Lattice gas on the spinel cation lattice, with a hard core, V₄ and ε_B

The infinite spinel cation lattice has sites (1,1,−3), (3,−1,−1) of type A and (0,0,0), (2,2,0), (2,0,2), (0,2,2) of type B, repeated with periods (4,4,0), (4,0,4) and (0,4,4), with metric R² = x² + y² + z². Each site has an occupation n = 0 or 1, and H = Σ V nᵢnⱼ, counting each pair once, with couplings labelled by symmetry class. No two particles may form a pair of class 1 or 2. A particle also costs ε_B on type B.

class | R² | example | pairs per site
1 | 8 | (0,0,0) to (2,2,0), B–B | 2
2 | 11 | (−3,1,1) to (0,0,0), A–B | 4
4 | 24 | (0,0,0) to (4,−2,2), B–B | 4

Bound the least energy per site E₀ at each density θ from 0 to close packing, for (V₄, ε_B) = (−3, 2).

With spatial averages θ = ⟨n⟩ and P = ⟨nᵢnⱼ⟩, the energy per site is E = 4V₄P₄ + (2/3)ε_B θ_B. An inequality that holds in every state of a small cluster can be averaged over all the cluster's symmetry images. That makes it a linear constraint on these moments in any configuration, periodic or not. Below, a, b, c, … are the values on a cluster's sites, in order, and brackets give the classes of their pairs. Coexisting domains of two structures attain the chord between their points (θ, E). Kanamori's method proves a chord to be E₀ by writing E minus the chord as a sum of nonnegative terms. Overall θ = (θ_A + 2θ_B)/3.

For (−3, 2), E = (4/3)θ_B − 12P₄. A search of periodic cells suggests these structures, with moments (θ_A, θ_B, P₄):
I: the empty lattice; (0, 0, 0); θ = 0, E = 0
II: particles only at (4,2,−2), (0,0,0), (−2,4,2), (2,−2,4), with periods (8,0,0), (0,8,0), (0,0,8) (24-site cell, space group P4₃32); (0, 1/4, 1/8); θ = 1/6, E = −7/6
III: particles only at (1,1,−3), (6,0,−2), (−2,−2,0), (4,4,0), (−2,6,0), (4,−2,2), (0,2,2), (−5,3,3), (−2,0,6), with periods (8,−4,4), (4,8,−4), (−4,4,8) (42-site cell, space group R-3); (1/7, 1/4, 3/28); θ = 3/14, E = −20/21
IV: particles on type A and vacancies on type B; (1, 0, 0); θ = 1/3, E = 0

On the triangle a (0,0,0), b (2,2,0), c (4,−2,2) [types BBB; ab excluded; ac, bc in class 4], the integer N = a+b−c has ⟨N⟩ = θ_B and ⟨N²⟩ = 3θ_B − 4P₄, so N(N−1) ≥ 0 gives L₁ = θ_B − 2P₄ ≥ 0.
Chord I–II is exact, as E + 7θ = 6L₁ + (7/3)θ_A ≥ 0.
On the regular tetrahedron a (0,0,0), b (2,2,0), c (2,0,2), d (0,2,2) [types BBBB; all pairs excluded], only one particle fits, so L₂ = 1 − 4θ_B ≥ 0.
On a (2,−2,−4), b (4,0,−4), c (1,1,−3), d (2,−4,−2), e (0,−2,−2), f (6,0,−2), g (4,2,−2), k (4,−4,0), l (6,−2,0), m (0,0,0), o (2,2,0), p (1,−3,1), r (5,1,1), s (4,−2,2), t (2,0,2), u (0,2,2) [types BBABBBBBBBBAABBB], add these lines, whose means follow the arrows:
  −2(c + p + r) → −6θ_A
  3(a + b + d + f + k + l) − 4(m + o + t) − 6u → 0
  −(ag + be + ds + ek + fs + gl) − 2(am + bo + dm + eo + et + fo + gm + gt + kt + lt + ms + os) − 3(af + ak + bd + bl + dl + fk) → −48P₄
  2(cu + pu + ru) − (ap + br + cd + cf + kr + lp) → 0, in a further class 5, with R² = 27
  2(eg + es + gs) − 2(al + bk + df) → 0, in a further class 6′, with R² = 32
Over 331 allowed states the least sum is −6, so L₃ = 1 − θ_A − 8P₄ ≥ 0.
Chord II–III is exact, as E − ((9/2)θ − 23/12) = (5/12)L₂ + (3/2)L₃ ≥ 0.
On a (2,−2,−4), b (4,0,−4), c (1,1,−3), d (2,−4,−2), e (0,−2,−2), f (6,0,−2), g (4,2,−2), k (3,−1,−1), l (4,−4,0), m (6,−2,0), o (0,0,0), p (2,2,0), r (1,−3,1), s (5,1,1), t (4,−2,2), u (2,0,2), v (0,2,2) [types BBABBBBABBBBAABBB], add:
  −(c + r + s) − 3k → −6θ_A
  −(e + g + t) − 3v − 4(o + p + u) → −18θ_B
  ao + bp + do + fp + lu + mu − (af + ag + al + bd + be + bm + dm + dt + el + fl + ft + gm) → −6P₄
  cv + rv + sv − (cu + os + pr) → 0, in class 5
Over 347 allowed states the least sum is −6, so L₄ = 1 − θ_A − 3θ_B − P₄ ≥ 0.
Chord III–IV is exact, as E − (8θ − 8/3) = (4/3)L₃ + (4/3)L₄ ≥ 0.
Also 1/3 − θ = (2/9)L₄ + (1/9)(1 − θ_A) + (2/9)P₄, so IV is close-packed.

So at chemical potential μ the ground state has θ = 1/6 for −7 < μ < 9/2 and θ = 3/14 for 9/2 < μ < 8. A linear program at fixed θ also bounds E₀, starting from the range that the one-site moments leave each term alone (Fréchet's inequalities). The table gives its bound at the θ of II, III and IV as larger clusters are admitted, and the worst gap there, relative to |E| = 7/6 of II.

θ | 1/6 | 3/14 | 1/3 | gap
each term alone (Fréchet) | −8/3 | −24/7 | −16/3 | 457%
plus L on ≤ 3 sites | −7/6 | −3/2 | −7/3 | 200%
plus L on ≤ 4 sites | −7/6 | −7/6 | −7/6 | 100%
plus L on ≤ 16 sites | −7/6 | −20/21 | −5/12 | 36%
plus L on ≤ 17 sites | −7/6 | −20/21 | 0 | 0

The searches whose results were kept took 0.3 s, with candidate clusters and inequalities already listed.